Free energy of the spin-½ XXZ model on the bilayer honeycomb lattice with two types of bond at T = 5

The infinite bilayer honeycomb lattice has sites A, B, C and D in each cell (x,y). With a bare letter meaning cell 0, the bonds of type 1 are the translates of A–C, A–C(−1,0), A–C(0,−1), B–D, B–D(−1,0) and B–D(0,−1); those of type 2 are the translates of A–B and C–D. Each site has Pauli matrices X, Y, Z, and H is the sum of XᵢXⱼ + YᵢYⱼ + (1/2) ZᵢZⱼ over bonds of type 1 and 2 XᵢXⱼ + 2 YᵢYⱼ + ZᵢZⱼ over bonds of type 2. Bound f = −T ln tr e^(−H/T) per site.

Bounds are rounded outwards (lower ones down, upper ones up). Gaps and their scale Δ come from the printed numbers, and Δ is rounded up.

Cover the lattice with copies of a tile of N sites. The product of their Gibbs states gives Nf ≤ −T ln tr e^(−H_tile/T) + ⟨cut bonds⟩ (Gibbs–Bogoliubov). For a lower bound, put bonds related by H's symmetries in one class, and divide each coupling in the tile by the share of its class that the tiles keep. H is then the mean of that tiling's symmetric images, and as f is concave in H, Nf is at least the scaled tile's free energy.

The tile 1 = A, 2 = B, 3 = C, 4 = D has these levels, with Sᶻ = ΣZᵢ/2.
Sᶻ = 0: on ↑↑↓↓, ↑↓↑↓, ↑↓↓↑, ↓↑↑↓, ↓↑↓↑, ↓↓↑↑, [1, 0, 2, 2, 0, 0; 0, −1, 4, 4, 0, 0; 2, 4, −3, 0, 4, 2; 2, 4, 0, −3, 4, 2; 0, 0, 4, 4, −1, 0; 0, 0, 2, 2, 0, 1] gives −10.849, −3, −1, 0.570, 1, 7.279
Sᶻ = ±1: on ↑↑↑↓, ↑↑↓↑, ↑↓↑↑, ↓↑↑↑, [0, 4, 2, 0; 4, 0, 0, 2; 2, 0, 0, 4; 0, 2, 4, 0] gives −6, −2, 2, 6
Sᶻ = ±2: 3
With them unrounded, the trace is e^(2.17) + 2e^(6/5) + e^(3/5) + 2e^(2/5) + e^(1/5) + … ≈ 26.408, and the cut bonds average zero, so f ≤ −4.0920. Scaling 1–3, 2–4 by 3 makes the trace e^(3.46) + 2e^(2) + e^(1) + 2e^(2/5) + e^(1/5) + … ≈ 57.822, so f ≥ −5.0718.

These are the bounds from the tiles found to keep the most squared coupling, with times that leave out that search.
N | bonds kept | f ≥ | f ≤ | time
4 | 4 of 8 | −5.0718 | −4.0920 | 0.02 s
8 | 10 of 16 | −4.6702 | −4.1485 | 0.03 s
12 | 18 of 24 | −4.4953 | −4.2053 | 2 s

Now order the sites by y, then x, then letter. Give each a shield, a few earlier sites, and let h be its bonds to earlier sites. By strong subadditivity, f is at least the mean over sites of ⟨h⟩ − T[S(site and shield) − S(shield)]. Each term alone is at least −T ln λmax(R), where R is e^(−h/T) traced over the site.
A has the earlier neighbours C(−1,0), C(0,−1), and R has eigenvalues 2.000, 2.228 (×2), 2.352. Its shield then grows by D(−1,0), D(0,−1), C(1,−1).
B has the earlier neighbours A, D(−1,0), D(0,−1), and R has eigenvalues 2.148 (×2), 2.452 (×2), 2.828 (×2), 3.284 (×2). Its shield then grows by D(1,−1), C(1,−1).
C has the earlier neighbour A, and R = 2.100. Its shield then grows by B, C(1,−1), D(1,−1), C(−1,0).
D has the earlier neighbours C, B, and R has eigenvalues 2.124, 2.624 (×2), 2.884. Its shield then grows by D(1,−1), C(1,−1), D(−1,0).
So −(5/4) ln(2.352 × 3.284 × 2.100 × 2.884) gives f ≥ −4.81. The Markov entropy decomposition instead minimizes that mean over density matrices that agree wherever their images under H's symmetries overlap, with shields grown to k sites. Its gap to the best tiling's f ≤ −4.2053 is given relative to Δ = 0.882, the most that the best lower bound lets f lie below −T ln 2.
k | unknown averages | f ≥ | gap/Δ | time
1 | 16 | −4.5637 | 41% | 0.3 s
2 | 16 | −4.4619 | 29% | 0.3 s
3 | 55 | −4.3817 | 20% | 0.5 s
4 | 161 | −4.3518 | 17% | 1 s
5 | 604 | −4.3473 | 16% | 6 s

These are some uncertified averages in the density matrices that attain those bounds.
average | k = 1 | k = 2 | k = 5
⟨XX⟩ on A, C | −0.333 | −0.289 | −0.222
⟨ZZ⟩ on A, C | −0.160 | −0.143 | −0.124
⟨XX⟩ on A, B | −0.450 | −0.465 | −0.447
⟨ZZ⟩ on A, B | −0.290 | −0.318 | −0.313
⟨XX⟩ on C(−1,0), C(0,−1) | 0.495 | 0.487 | 0.061
⟨XX⟩ on A, D(−1,0) | 0.435 | 0.236 | 0.140

With translations as the only lattice symmetry, k = 4 gives −4.3550. For comparison, the high-temperature series −T ln 2 − (63/16)T⁻¹ − (11/4)T⁻² + (377/128)T⁻³ is no bound. It is set beside the bounds on f here.
T | k = 4 ≥ | tiles ≤ | series
20 | −14.067 | −14.037 | −14.066
10 | −7.354 | −7.290 | −7.350
5 | −4.352 | −4.205 | −4.340
5/2 | −3.459 | −3.128 | −3.559
5/4 | −3.420 | −2.931 | −4.268